Stretching zero-point energy of CuCN

Consider the 2 bonds of CuCN, leaving out all other motion: 1 is C–Cu (1.847 Å, a = 1.58 Å⁻¹); 2 is C–N (1.157 Å, a = 2.16 Å⁻¹). With Δrᵢ a bond's extension and aᵢ its Morse parameter, let xᵢ = aᵢΔrᵢ ∈ ℝ, pᵢ = −i∂/∂xᵢ and yᵢ = 1 − exp(−xᵢ). Wilson's kinetic matrix and B3LYP/def2-TZVPP force constants, rounded and without couplings under 0.4%, give symmetric matrices g and f. In cm⁻¹, H = p·gp + y·fy, with

p·gp = 4.18p₁² + 12.2p₂² − 9.6p₁p₂,
y·fy = 24000y₁² + 102000y₂² + 1400y₁y₂.

Bound its lowest eigenvalue E. All claims are about this model, not about experiment.

Bounds, including any figure marked "at least" or "at most", are rounded outwards (lower ones down, upper ones up); within lower bounds, ε and d·η/2 are rounded up, and the bonds' energies down, while the full N is shrunk slightly. The percentages below come from the printed numbers.

Uncoupled, each bond would be a Morse oscillator with energy √(gᵢᵢfᵢᵢ) − gᵢᵢ/4, in all 315.688 + 1112.477 = 1428.165. Since |2gᵢⱼpᵢpⱼ| ≤ ε(gᵢᵢpᵢ² + gⱼⱼpⱼ²) for ε = |gᵢⱼ|/√(gᵢᵢgⱼⱼ), and likewise for f, paying for the cross terms leaves the shares (0.327, 0.327) of the gᵢᵢ and (0.985, 0.985) of the fᵢᵢ. So E ≥ 179.41 + 632.1 = 811.51, and with one quantum in bond 1 the next level is at least 1168.29.

Completing a square with any vector field F(x) gives p·gp ≥ div F − F·g⁻¹F. Take F = N(y − η) for a matrix N with diagonal d, so that div F = Σdᵢ(1 − yᵢ), and put η = f⁻¹d/2. What remains is a quadratic form, and

E ≥ tr N − d·η/2 whenever f − Nᵀg⁻¹N ⪰ 0.

For N = diag(111.5, 780.4) that matrix has the pivots 18600, 20.9, and E ≥ 891.9 − 1.62. The choice N = √(gf) makes the matrix vanish. Its trace is half the sum of the harmonic frequencies 461.6, 2266.9, which before their rounding is at least 1364.24. It has d = (262.81, 1101.43) and η = (0.00532, 0.00536), whose unrounded values give d·η/2 ≤ 3.66. A rounded version that passes the test exactly is N = [262.8, −356.73; −78.18, 1101.4], which gives 1360.54.

From above, take the product of exp(−bᵢ(1 − mᵢ)xᵢ + bᵢyᵢ), with b = (75.77, 91.44) and means ⟨y⟩ = m = (0.00644, 0.00542). Its energy is 712.10 (kinetic) + 712.07 (variances) + 4.04 (m·fm). Ritz's method multiplies it by polynomials in y. Each distance below is to the best opposite bound, 1360.58 or 1360.70, relative to the anharmonic correction 3.66.

method | bound | distance | time
N diagonal | ≥ 890.28 | 12900% | 20 ms
N full (4 entries) | ≥ 1360.58 | 3.3% | 3 ms
degree 0 (1 function) | ≤ 1428.3 | 1850% | 10 ms
degree 2 (6 functions) | ≤ 1365.8 | 143% | 10 ms
degree 4 (15 functions) | ≤ 1361.17 | 16% | 10 ms
degree 6 (28 functions) | ≤ 1360.75 | 4.6% | 10 ms
degree 8 (45 functions) | ≤ 1360.70 | 3.3% | 10 ms
degree 12 (91 functions) | ≤ 1360.70 | 3.3% | 10 ms

Temple's inequality cannot start, since 1168.29 is 192 below the trial energy. So 1360.58 ≤ E ≤ 1360.70 for CuCN, and the uncoupled value is too high by at least 67.

Relative to the diagonal, bonds 1 and 2 are coupled by −0.672 in g and 0.014 in f, and their y's have correlation −0.326 in the Ritz state. Ignoring it costs at most 480 from below (N diagonal) and at most 68 from above (a product).

Gaps and ratios use the printed bounds unless stated. Intermediate decimals and uncertified values are each rounded from full precision. The final lower bound is that of the full N, kept to eight decimals. The rounded N that is printed proves less.